Temple's bound for He₂H₃⁶⁺ as a trigonal umbrella

Nucleus 1 (charge 2) is at (0,0,0); nuclei 2–4 (charge 1) are at height z = −0.8, 1.2 from the z axis, at azimuths 0°, 120° and 240°; nucleus 5 (charge 2) is at (0,0,2.4). They are held fixed. An electron in ℝ³, at distances r₁, …, r₅ from them, has H = −½Δ − 2/r₁ − 1/r₂ − 1/r₃ − 1/r₄ − 2/r₅ in atomic units. We enclose its ground energy E from a trial function's mean ⟨H⟩ and variance σ².

Bounds are rounded outwards (lower ones down, upper ones up), and gaps come from the printed numbers. Each basis's ⟨H⟩ and Eckart's numerator are rounded up, and ρ and Eckart's denominator down.

The point group C₃v makes the sites within {2–4} equivalent. The distances, which the sums use unrounded, are
site | to 1 | to 2 | to 3 | to 4 | to 5 | others' charge/distance, summed | ⟨H⟩ in its 1s orbital
1 | 0 | 1.44 | 1.44 | 1.44 | 2.4 | 2.91 | −4.89
2 | 1.44 | 0 | 2.08 | 2.08 | 3.42 | 2.93 | −3.20
5 | 2.4 | 3.42 | 3.42 | 3.42 | 0 | 1.71 | −3.71

The ground state has no node, so the group leaves it unchanged, and all trial functions below are invariant too. If ρ is at most the next level of that symmetry, then ⟨(H−E)(H−ρ)⟩ ≥ 0, so E ≥ ⟨H⟩ − σ²/(ρ − ⟨H⟩) once ⟨H⟩ < ρ. Birman–Schwinger with N Sturmian shells on each of the 5 sites and a bounded tail certifies these floors under the first three such levels:
N | lowest | second | third | time
2 | −6.79 | −6.73 | −4.71 | 30 ms
4 | −5.23 | −4.56 | −3.35 | 20 ms
6 | −5.01 | −4.01 | −3.12 | 60 ms
8 | −4.97 | −3.86 | −3.08 | 0.1 s
12 | −4.94 | −3.79 | −3.05 | 0.7 s
16 | −4.929 | −3.768 | −3.042 | 4.3 s
So take ρ = −3.77.

As a first trial function u, add up
3e^(−0.4r₁²) + 10e^(−2r₁²) + 7e^(−12r₁²);
e^(−2rᵢ²) for i = 2–4.
With T = −½Δ and V = T − H, normalized u has ⟨T⟩ = 1.73, ⟨V⟩ = 6.59, ‖Tu‖² = 11.51, 2⟨Tu,Vu⟩ = 40.95 and ⟨V²⟩ = 56.42. So ⟨H⟩ is in [−4.86, −4.85] and σ² = ‖Hu‖² − ⟨H⟩² ≈ 11.51 − 40.95 + 56.42 − 23.61, from unrounded integrals, is at most 3.37, which gives E ≥ −4.86 − 3.37/1.08 ≥ −7.99.

Now give each site Gaussians with exponents 0.1×2.5ʲ, j = 0–31 for s, 1–10 for p, 1–6 for d and 2–4 for f, and keep their combinations of that symmetry; the interval integrals take 13 s. Temple uses the Ritz vector, and Lehmann's bound is Temple's maximized over the basis, which grows in j or in angular momentum, whichever gives the smaller σ². The split is the percentage of σ² within 0.06 of a site, from 0.06 to 0.6, and beyond 0.6 (uncertified).
basis | size | ⟨H⟩ | σ² ≤ | split | Temple | Lehmann | its gap/(−E)
s, j≤3 | 12 | −4.739 | 4.34 | 40/53/7 | −9.22 | −7.92 | 65%
s, j≤6 | 21 | −4.907 | 3.00 | 87/12/1 | −7.55 | −6.66 | 36%
s, j≤10 | 33 | −4.912 | 0.635 | 92/4/4 | −5.47 | −5.40 | 9.9%
s, j≤15 | 48 | −4.9127 | 0.110 | 55/20/25 | −5.009 | −5.003 | 1.8%
s, j≤20 | 63 | −4.9127 | 0.0567 | 13/38/49 | −4.963 | −4.956 | 0.88%
sp, j≤20 | 103 | −4.92241 | 0.0109 | 59/12/29 | −4.9319 | −4.9310 | 0.17%
sp, j≤25 | 118 | −4.92241 | 0.00529 | 16/24/60 | −4.9271 | −4.9263 | 0.079%
spd, j≤25 | 148 | −4.922840 | 0.00131 | 49/18/33 | −4.92398 | −4.92384 | 0.020%
spd, j≤31 | 166 | −4.922840 | 0.000730 | 9/32/59 | −4.92348 | −4.92335 | 0.010%
spdf, j≤31 | 190 | −4.922870 | 0.000182 | 26/31/43 | −4.92303 | −4.92299 | 0.0024%
In the last row Temple's bound is 0.000182/1.15 ≈ 0.00016 under ⟨H⟩, and beats the Sturmian floor −4.929.

Raising the top exponent from 954 to 93132 divides σ² by 5.8 and lifts Temple's bound by 0.46, while the unrounded ⟨H⟩ moves by 2×10⁻⁵. A missing cusp costs variance in proportion to (charge × ψ)² at the site. The best ψ has |ψ| = 1.6 at {1}, |ψ| = 0.17 at {2–4} and |ψ| = 0.065 at {5}, which, counting every site, predicts shares of 99%, 1% and <1%; within 0.06 of the sites, the row s, j≤10 has 99%, 1% and <1%.

Leaving out some of the 190 functions moves the two unrounded bounds as follows:
left out | ⟨H⟩ rises by | Lehmann falls by
j>10 | 2.3×10⁻⁵ | 0.43
exponents up to 0.25 | 1.8×10⁻⁵ | 7.6×10⁻⁵
p | 0.0012 | 0.0096
d | 0.00021 | 0.0014
f | 3.0×10⁻⁵ | 0.00035
those on {1} | 0.27 | 1.6
those on {2–4} | 0.0070 | 0.042
those on {5} | 0.00070 | 0.00034

The second level's floor from N = 2, −6.73, is under E itself and can't serve as ρ. With ρ = −4.56 from N = 4, Temple's last gap would be 0.00050 in place of 0.00016. Lehmann's method with two levels under ρ = −3.05 gives E ≥ −4.92295. Its floor for the second level of this symmetry, with the second Ritz value, puts that level in [−3.75108, −3.75086], which is [1.17179, 1.17209] above E. By Eckart's inequality, at most (⟨H⟩ − E)/(ρ − E) ≤ 8.0×10⁻⁵/1.15 ≤ 7.0×10⁻⁵ of the last Ritz vector's squared norm lies outside the true state. Altogether −4.92295 ≤ E ≤ −4.92287.